Two electrons in a lattice of five wells, in one dimension

Two electrons (ħ = m = 1) move in the continuum between hard walls at x = ±5, in the potential v(x) = −0.5 cos(πx). They have the softened Coulomb repulsion w(r) = 1/√(r² + 0.25). E is the lowest singlet, and E′ the lowest triplet.

Bounds, including those on w, one-electron levels and Onsager's cost, are rounded outwards (lower ones down, upper ones up). Gaps come from the printed numbers.

The lowest one-electron levels are:
orbital | free wavenumber | energy to first order in v | certified at least
1 | (1/10)π | 0.049 + 0 | 0.023
2 | (1/5)π | 0.197 + 0 | 0.167
3 | (3/10)π | 0.444 + 0 | 0.405
Dropping w gives E ≥ 2 × 0.023 = 0.046, and w ≥ w(10) ≥ 0.099 raises that to 0.145.

Onsager: w is positive definite, so the two electrons with countercharges 0.5 and 0.5 at −2.25 and 2.25 have energy ≥ 0, self-terms included. In place of their repulsion, v gains 0.5w(|x + 2.25|) + 0.5w(|x − 2.25|), at a cost of ½(2 + 0.5² + 0.5²)w(0) + 0.25w(4.5) ≤ 2.556. The new levels give E ≥ 2 × 0.618 − 2.556 = −1.320, worse than dropping w.

A preliminary trial state gives E ≤ 0.46. Bazley's inequality w ≥ P[P(w + c)⁻¹P]⁻¹P − c holds for any projection P and shift c > 0. If P keeps the orbital products with energy under the cutoff 0.46 + c, all others stay at or above 0.46, and a finite matrix gives the bound. For the orbitals (1,1) alone, ⟨w⟩ ≈ 0.738 would become 1/1.684 − 0.1 ≈ 0.494 at c = 0.1. The cutoff 0.56 keeps (1,1), (1,2), (1,3) and (2,2), where 1/(w + 0.1) ≈ [[1.684, 0, 0.520, −0.658], [0, 1.394, 0, 0], [0.520, 0, 1.849, −0.783], [−0.658, 0, −0.783, 2.176]]. From unrounded entries and orbital energies, H becomes [[0.644, 0, −0.126, 0.166], [0, 0.808, 0, 0], [−0.126, 0, 0.989, 0.200], [0.166, 0, 0.200, 0.816]], which gives 0.455. The final trial state's main configurations in the first eight orbitals have these uncertified weights.
orbitals | energy | in that matrix's lowest state | in the final trial state
(1,1) | 2 × 0.023 = 0.046 | 0.5501 | 0.5394
(2,2) | 2 × 0.167 = 0.334 | 0.3043 | 0.3132
(1,3) | 0.023 + 0.405 = 0.428 | 0.1456 | 0.1471
all others | – | under 0.0005 | 0.0003

Rayleigh–Ritz gives upper bounds, and gaps are relative to w's effect, 0.410.
c | cutoff | states | lower | upper | gap | time
0.1 | 0.56 | 4 | 0.4556 | 0.4570 | 0.34% | 40 ms
0.7 | 1.16 | 11 | 0.45617 | 0.45678 | 0.15% | 50 ms
3 | 3.46 | 27 | 0.45644 | 0.45657 | 0.032% | 50 ms
10 | 10.46 | 82 | 0.4564781 | 0.4564838 | 0.0014% | 60 ms
At the fixed cutoff 3.46, c = 0.15 gives 0.456106, c = 1.5 gives 0.456369, c = 3 gives 0.456442 and c = 3.3 gives only the omitted states' 3.46 − 3.3 = 0.16. Altogether 0.4564781 ≤ E ≤ 0.4564838.

The same method encloses the other state.
state | bound without w | main orbitals and weight | lower | upper | minus E
lowest triplet | 0.190 | (1,2), 93% | 0.4640270 | 0.4640317 | [0.0075432, 0.0075536]

Other repulsions give:
w | E | E′ − E
0.1/√(r² + 0.25) | [0.11492, 0.11493] | [0.10633, 0.10635]
0.25/√(r² + 0.25) | [0.19998, 0.19999] | [0.06564, 0.06566]
0.5/√(r² + 0.25) | [0.30582, 0.30583] | [0.02978, 0.02980]
1.5/√(r² + 0.25) | [0.57911, 0.57913] | [0.00236, 0.00239]